Temple's inequality by Wick ordering in two dimensions

(a) A particle in two dimensions has H = −∇² + V with V = x⁴/5 + x²y²/5 + 2y⁴ − x²y/10 + y² (ħ²/2m = 1). E₀ is its lowest energy. Enclose E₀ from the mean and variance of H in a Gaussian.
(b) As in (a), with V = x⁴/5 + x²y²/2 + 2y⁴ − x²y/10 + y².
(c) As in (a), with V = x⁴/5 + 2x²y² + 2y⁴ − x²y/10 + y².

Bounds are rounded outwards (lower ones down, upper ones up), and energy variances are rounded up. Gaps and percentages come from the rounded numbers as printed.

(a) The ground state is unchanged by every reversal of coordinates that keeps V; let E₁ be the next such level. With V₀ = x² + 4y²,
  V − V₀ = (1/5)(x² + y²/2 − y/4 − 5/2)² + (39/20)(y² + y/78 − 85/117)² + (25/78)(y − 1/3)² − 125/54
V₀'s first such excited state is the one that grows as x² times its Gaussian, at 1 + 2 + 2 + 2 = 7, so E₁ ≥ 7 − 125/54 > 23/5 = ρ. If E₁ ≥ ρ, then (H − E₀)(H − ρ) ≥ 0, so a state of mean energy η < ρ and variance σ² gives Temple's bounds η − σ²/(ρ − η) ≤ E₀ ≤ η.

If a Gaussian φ² gives x the variance α, the Wick powers :x²: = x² − α, :x³: = x³ − 3αx and :x⁴: = x⁴ − 6αx² + 3α² are orthogonal, with ⟨(:xⁿ:)²⟩ = n!αⁿ. Mixed powers are their products. In them, the constant term of Hφ/φ is η and the rest gives σ².

Take φ = e^(−x²/2 − y²), with variances (1/2, 1/4). Then
  Hφ/φ = x⁴/5 + x²y²/5 + 2y⁴ − x²y/10 − x² − 3y² + 3
    = (1/5):x⁴: + (1/5):x²y²: + 2:y⁴: − (1/10):x²y: − (7/20):x²: + (1/10):y²: − (1/20):y: + 23/10
  σ² = (1/5)²(3/2) + (1/5)²(1/16) + 2²(3/32) + (1/10)²(1/8) + (7/20)²(1/2) + (1/10)²(1/8) + (1/20)²(1/4) ≤ 0.502
with 75% of that from :y⁴:. So η = 23/10 and E₀ ≥ 23/10 − 0.502/(23/5 − 23/10) = 1197/575 > 2.081.

So 2.081 ≤ E₀ ≤ 2.300, a gap of 9.7% of the zero-point energy. Numerically (uncertified) E₀ ≈ 2.2582. On the same scale the lower bound misses it by 7.8%, and the upper by 1.9%.

(b) With V₀ = x² + 4y²,
  V − V₀ = (1/5)(x² + 5y²/4 − y/4 − 5/2)² + (27/16)(y² + y/27 − 2/3)² + (131/270)(y − 45/262)² − 2111/1048
V₀'s first such excited state is the one that grows as x² times its Gaussian, at 1 + 2 + 2 + 2 = 7, so E₁ ≥ 7 − 2111/1048 > 49/10 = ρ.

Take φ = e^(−x²/2 − y²), with variances (1/2, 1/4). Then
  Hφ/φ = x⁴/5 + x²y²/2 + 2y⁴ − x²y/10 − x² − 3y² + 3
    = (1/5):x⁴: + (1/2):x²y²: + 2:y⁴: − (1/10):x²y: − (11/40):x²: + (1/4):y²: − (1/20):y: + 187/80
  σ² = (1/5)²(3/2) + (1/2)²(1/16) + 2²(3/32) + (1/10)²(1/8) + (11/40)²(1/2) + (1/4)²(1/8) + (1/20)²(1/4) ≤ 0.499
with 75% of that from :y⁴:. So η = 187/80 and E₀ ≥ 187/80 − 0.499/(49/10 − 187/80) > 2.142.

So 2.142 ≤ E₀ ≤ 2.338, a gap of 8.5% of the zero-point energy. Numerically (uncertified) E₀ ≈ 2.3019. On the same scale the lower bound misses it by 6.9%, and the upper by 1.6%.

(c) With V₀ = x² + 4y²,
  V − V₀ = (1/5)(x² + 5y²/2 − y/4 − 5/2)² + (3/4)(y² + y/6 − 5/9)² + x²y² + (3/10)(y − 5/27)² − 725/486
V₀'s first such excited state is the one that grows as x² times its Gaussian, at 1 + 2 + 2 + 2 = 7, so E₁ ≥ 7 − 725/486 > 11/2 = ρ.

Take φ = e^(−x²/2 − y²), with variances (1/2, 1/4). Then
  Hφ/φ = x⁴/5 + 2x²y² + 2y⁴ − x²y/10 − x² − 3y² + 3
    = (1/5):x⁴: + 2:x²y²: + 2:y⁴: − (1/10):x²y: + (1/10):x²: + :y²: − (1/20):y: + 101/40
  σ² = (1/5)²(3/2) + 2²(1/16) + 2²(3/32) + (1/10)²(1/8) + (1/10)²(1/2) + (1/8) + (1/20)²(1/4) ≤ 0.817
with 46% of that from :y⁴:. So η = 101/40 and E₀ ≥ 101/40 − 0.817/(11/2 − 101/40) = 53559/23800 > 2.250.

Take φ = e^(−x²/2 − 7y²/6), with variances (1/2, 3/14). Then
  Hφ/φ = x⁴/5 + 2x²y² + 2y⁴ − x²y/10 − x² − 40y²/9 + 10/3
    = (1/5):x⁴: + 2:x²y²: + 2:y⁴: − (1/10):x²y: + (1/35):x²: − (55/63):y²: − (1/20):y: + 7411/2940
  σ² = (1/5)²(3/2) + 2²(9/196) + 2²(243/4802) + (1/10)²(3/28) + (1/35)²(1/2) + (55/63)²(9/98) + (1/20)²(3/14) ≤ 0.519
with 39% of that from :y⁴:. So η = 7411/2940 and E₀ ≥ 7411/2940 − 0.519/(11/2 − 7411/2940) > 2.346.

So 2.346 ≤ E₀ ≤ 2.521, a gap of 7.0% of the zero-point energy. Numerically (uncertified) E₀ ≈ 2.4855. On the same scale the lower bounds 2.250 and 2.346 miss it by 9.5% and 5.6%, and the upper bounds 2.525 and 2.521 by 1.6% and 1.4%.